Ground-space overlaps and the gap of a spin-2 chain with a deformed double valence bond

On an infinite chain with the spin-2 states |2⟩, |1⟩, |0⟩, |−1⟩, |−2⟩, Ω has amplitudes ⋯A(s₁)A(s₂)⋯, where
A(2) = [[0,0,6], [0,0,0], [0,0,0]]
A(1) = [[0,2,0], [0,0,−2], [0,0,0]]
A(0) = [[1,0,0], [0,−3,0], [0,0,1]]
A(−1) = [[0,0,0], [−1,0,0], [0,1,0]]
A(−2) = [[0,0,0], [0,0,0], [1,0,0]]
In H = Σhᵢ, each h projects 2 adjacent sites on the kernel of their density matrix in Ω. Bound the bulk gap Δ.

All bounds are rounded outwards (lower ones down, upper ones up). Percentages come from the printed bounds.

The entries of A(s₁)A(s₂) give the 2-site states that occur in Ω:
(1,1): 6|2,−2⟩ − 2|1,−1⟩ + |0,0⟩
(1,2): 6|2,−1⟩ − 6|1,0⟩ + 2|0,1⟩
(1,3): 6|2,0⟩ − 4|1,1⟩ + 6|0,2⟩
(2,1): −2|1,−2⟩ + 3|0,−1⟩ − |−1,0⟩
(2,2): −2|1,−1⟩ + 9|0,0⟩ − 2|−1,1⟩
(2,3): −2|1,0⟩ + 6|0,1⟩ − 6|−1,2⟩
(3,1): |0,−2⟩ − |−1,−1⟩ + |−2,0⟩
(3,2): |0,−1⟩ − 3|−1,0⟩ + 2|−2,1⟩
(3,3): |0,0⟩ − 2|−1,1⟩ + 6|−2,2⟩
They span 9 of 25 dimensions. Products of length 2 span all 3×3 matrices and 3 sites have exactly 9 zero-energy states. So on any longer stretch those differ only by their end indices, and Ω is the infinite chain's only one.

Lower bounds. Let εₘ be the least nonzero level of m consecutive terms with open ends. Terms more than 1 apart commute, so their products are ≥ 0, and ‖h‖ ≤ 1. Squaring the block and adding its translates, as Knabe did, then gives Δ ≥ (mεₘ − 1)/(m − 1), which no length below makes positive. A semidefinite program also looks for a γ for which H² − γH splits into positive m-term pieces and positive distant products, so Δ ≥ γ.
m | largest matrix | εₘ ≥ | unknowns in the program | γ | seconds
2 | 19 | 0.0608 | 21 | fails (≈ −0.73) | 0.06
3 | 85 | 0.0695 | 768 | fails (≈ −0.011) | 0.7
4 | 381 | 0.0785 | – | not run | 0.5

The transfer map E(X) = ΣA(s)XA(s)ᵀ is [[1,4,36], [1,9,4], [1,1,1]] on X₁₁,X₂₂,X₃₃, [[−3,−4], [−1,−3]] on X₁₂,X₂₃ (likewise transposed) and 1 on X₁₃ (likewise transposed). From (x + 5)²(x + 1)²(x − 1)²(x³ − 11x² − 25x + 271) = 0 its top eigenvalue is λ = 11.04, with left eigenvector L = diag(1, 4.617, 5.424) and right R = diag(1, 0.8511, 0.1844). The next in modulus is −5, so the correlation length is 1.26.

Inner products of n-site ground states are entries of Eⁿ, here block by block:
E²: [[41,76,88], [14,89,76], [3,14,41]]; [[13,24], [6,13]]; 1
E³: [[205,936,1868], [179,933,936], [58,179,205]]; [[−63,−124], [−31,−63]]; 1
They fix δ = ‖G_XY G_YZ − G_XYZ‖, where G projects on the zero-energy states of adjacent stretches X, Y, Z. Following Fannes, Nachtergaele and Werner, cover the chain by blocks XY of m terms, s = |X| = |Z| sites apart. Each is at least εₘ(1 − G), and those projectors add up to an operator with gap at least 1 − 2δ. Averaging over the s placements gives Δ ≥ (s/m)εₘ(1 − 2δ):
2+1+2 sites: δ ≤ 0.693, no bound
2+2+2 sites: δ ≤ 0.292, Δ ≥ (2/3)·0.0695·0.416 ≥ 0.0192
3+2+3 sites: δ ≤ 0.287, Δ ≥ (3/4)·0.0785·0.426 ≥ 0.0250
Nachtergaele's martingale method instead sorts an excitation by the leftmost site Z at which it leaves the ground space. If YZ has n sites and m terms, X is infinite and δ√n < 1, then Δ ≥ εₘ(1 − δ√n)²/m:
∞+2+1 sites: δ ≤ 0.321, δ√3 ≤ 0.556, Δ ≥ 0.0608·0.444²/2 ≥ 0.00599
∞+3+1 sites: δ ≤ 0.158, δ√4 ≤ 0.316, Δ ≥ 0.0695·0.684²/3 ≥ 0.0108
∞+4+1 sites: δ ≤ 0.0682, δ√5 ≤ 0.153, Δ ≥ 0.0785·0.847²/4 ≥ 0.0140

One site has density matrix [[0.101,0,0,0,0], [0,0.104,0,0,0], [0,0,0.571,0,0], [0,0,0,0.141,0], [0,0,0,0,0.083]]. A single mode Σₓe^(ikx)(Oₓ − ⟨O⟩)Ω is orthogonal to Ω, so Δ is at most its energy f/S, where f and S are the Fourier sums over all x of ⟨O₀†HOₓ⟩ and of the connected Cₓ = ⟨O₀†Oₓ⟩. Cₓ and S come from unrounded values. The 9 best distinct bounds from Sᶻ and the |s⟩⟨t|, with k the best multiple of π/2 or π/3 for each O:
O | ⟨O⟩ | C₀, C₁, C₂ | f | k | S | Δ ≤
Sᶻ | 0 | 0.982, −0.713, 0.322 | 0.319 − 0.319 cos k | π | 3.58 | 0.179
|2⟩⟨2| | 0.101 | 0.0911, −0.0103, 0.0197 | 0.05887 − 0.007512 cos k | π | 0.1663 | 0.400
|2⟩⟨1| | 0 | 0.104, 0, 0.00333 | 0.09370 + 0.01589 cos k | π | 0.1174 | 0.663
|2⟩⟨0| | 0 | 0.571, 0.00918, 0.000832 | 0.698 − 0.332 cos k | 0 | 0.591 | 0.620
|0⟩⟨1| | 0 | 0.104, −0.0283, 0.0258 | 0.0654 + 0.00309 cos k | π | 0.259 | 0.241
|0⟩⟨0| | 0.571 | 0.245, 0.117, 0.0530 | 0.190 + 0.0417 cos k | 0 | 0.671 | 0.346
|0⟩⟨−1| | 0 | 0.141, −0.0383, 0.0288 | 0.09487 + 0.002985 cos k | π | 0.3272 | 0.281
|−1⟩⟨0| | 0 | 0.571, −0.0383, 0.0288 | 0.502 + 0.0800 cos k | π | 0.757 | 0.558
|−2⟩⟨−2| | 0.0829 | 0.0760, −0.00686, 0.0176 | 0.05107 − 0.005003 cos k | π | 0.1375 | 0.408
Optimizing a plane wave of one tensor that replaces the A's on 1, 2, 3 sites (36, 180, 900 parameters, 7 s) gives Δ ≤ 0.120, 0.0924, 0.0876 at k = π.

So 0.0250 ≤ Δ ≤ 0.0876, a width of 71% of the upper bound. Overlapping blocks reach 29% of the upper bound, and the martingale method 16%.